Closed-form bounds for benzo[c]phenanthrene in the Hubbard model

The molecule is C₁₈H₁₂, with the SMILES c1ccc2c(c1)ccc1ccc3ccccc3c12. Its 18 carbons, numbered in that order, have one π orbital each, and the 21 bonds are 1–2–3–4–5–6, 7–8–…–18, 1–6, 4–18, 5–7, 9–18 and 12–17. The Hamiltonian is H = −t Σ hᵢⱼ + U Σ nᵢ↑nᵢ↓, where hᵢⱼ = Σσ (c†ᵢσ cⱼσ + h.c.) hops along a bond. Here t = 1 and U = 4, so energies are in units of t.

We bracket E₀, the lowest energy of this finite lattice model with 18 π electrons, from the bond graph and its spectrum. Working figures are rounded, while bounds come from interval arithmetic.

Bounds are rounded outwards (lower ones down, upper ones up), and working figures to the nearest. Gaps and percentages come from the printed bounds, and a percentage after “at least” is rounded down.

The graph is bipartite, with the nine atoms 1, 3, 5, 8, 10, 12, 14, 16 and 18 on one sublattice and nine on the other, so by Lieb's theorem the ground state has spin 0. Its adjacency matrix A has no zero eigenvalues, and the eigenvalues are ±x, where y = x² solves y⁹ − 21y⁸ + 180y⁷ − 824y⁶ + 2213y⁵ − 3599y⁴ + 3518y³ − 1972y² + 568y − 64 = 0. So x = 2.50700, 2.13578, 1.76941, 1.41421 (twice), 1.12339, 1, 0.66215 and 0.56759. Dropping the repulsion gives E₀ ≥ −2Σx ≥ −25.188.

Langer and Mattis's bound splits H − 18 by spin, into two copies of Tσ + Σsᵢ(nᵢσ − ½), where Tσ is one spin's hopping and sᵢ = 2nᵢ,−σ − 1 = ±1 is conserved. With s the diagonal matrix of those signs, each is at least −½tr√(A² + 1 − (As + sA)). Changing sign on one sublattice reverses only the last term, so by concavity it can be dropped:
E₀ ≥ 18 − tr√(A² + 1) ≈ 18 − 2(2.6991 + 2.3583 + 2.0324 + 2×1.7320 + 1.5040 + 1.4142 + 1.1994 + 1.1499) = −13.6426, and the certified bound is E₀ ≥ −13.643.

Counting closed walks avoids the eigenvalues. From tr A² = 42, Jensen's inequality gives E₀ ≥ 18 − 18√(7/3 + 1) ≥ −14.864. The graph has 21 bonds, 30 two-bond paths, 44 three-bond paths, six three-armed stars and four 6-cycles, so tr A⁴ = 2×21 + 4×30 = 162 and tr A⁶ = 2×21 + 12×30 + 6×44 + 12×6 + 12×4 = 786. The Gauss rule with these moments of y = x² has nodes at the roots of 8y² − 51y + 47, 1.11744 and 5.25756, with weights 12.71366 and 5.28634. It can only overestimate √(y + 1), whose fourth derivative is negative, so E₀ ≥ −13.725, which recovers 93% of the 1.221 that Jensen lost.

For upper bounds, let the two spins fill the negative levels of −A with opposite staggered potentials ±Δ. At Δ = 1.5, with ω = √(x² + Δ²), each eigenvalue ±x contributes −x²/ω to the hopping energy and Δ/ω to the total staggered moment.

x | eigenvalues | ω | x²/ω | Δ/ω
2.50700 | 2 | 2.92148 | 2.15132 | 0.51344
2.13578 | 2 | 2.60990 | 1.74779 | 0.57473
1.76941 | 2 | 2.31966 | 1.34969 | 0.64665
1.41421 | 4 | 2.06155 | 0.97014 | 0.72761
1.12339 | 2 | 1.87403 | 0.67342 | 0.80041
1.00000 | 2 | 1.80278 | 0.55470 | 0.83205
0.66215 | 2 | 1.63965 | 0.26740 | 0.91483
0.56759 | 2 | 1.60380 | 0.20087 | 0.93528

The hopping energy is −17.77094, and the moment per atom is m = 0.741401. Each atom's double occupancy is (1 − mᵢ²)/4, and uneven moments only lower the total, so this spin-density wave's repulsion is at most 18(1 − m²) ≈ 8.10584, and E₀ ≤ −9.665. A self-consistent unrestricted determinant reaches −9.689, with |n↑ − n↓| = 0.77 (6, 7, 8, 10, 11, 13), 0.76 (1, 2, 3, 14, 15, 16), 0.68 (18) and 0.67 (4, 5, 9, 12, 17) on the atoms in brackets.

The free determinant Φ can also be mixed with Σ(nᵢ↑ − ½)(nᵢ↓ − ½)Φ. Φ's bond orders pᵢⱼ = (sign A)ᵢⱼ are 0.616 (1–2), 0.712 (1–6), 0.709 (2–3), 0.578 (3–4), 0.533 (4–5), 0.489 (4–18), 0.570 (5–6), 0.520 (5–7), 0.761 (7–8), 0.522 (8–9) and 0.574 (9–18) up to symmetry. Before rounding, they have Σp⁴ = 3.167 over all pairs and Σp³ = 4.832 over bonds. By Wick's theorem the new state has norm² v = (18 + 2×3.167)/16 = 1.521, and lies (25.187 + 2×4.832)/(4v) = 5.728 above Φ. This two-state mixture has about −7.187 + 2.864 − √(2.864² + 16v), and gives E₀ ≤ −10.027.

A product of singlets puts the six-electron ground state on the hexagons {1, 2, 3, 4, 5, 6} and {9, 10, 11, 12, 17, 18} (at most −3.6687 each) and the two-electron one on 7–8, 13–14 and 15–16 (2 − √8 = −0.8284 each). The other six bonds average to zero, so E₀ ≤ −9.822.

With the two-state mixture, −13.643 ≤ E₀ ≤ −10.027, a gap of 36% of that state's binding energy from separate atoms. A matrix-product state of bond dimension 200 reaches −11.880, so at least 51% of that gap is on the upper side. Redoing the closed-form constructions at other U, with Δ retuned (to 0, the free determinant, for U ≤ 2), gives:

U | E₀ ≥ | ≤ spin-density wave | ≤ two-state mixture | ≤ product of singlets | gap to the best of these
0.5 | −23.062 | −22.937 | −23.003 | −19.847 | 0.26%
1 | −21.178 | −20.687 | −20.941 | −17.886 | 1.1%
2 | −18.045 | −16.187 | −17.103 | −14.527 | 5.5%
8 | −8.837 | −5.131 | 3.404 | −5.512 | 60%
16 | −4.974 | −2.609 | 29.739 | −2.859 | 74%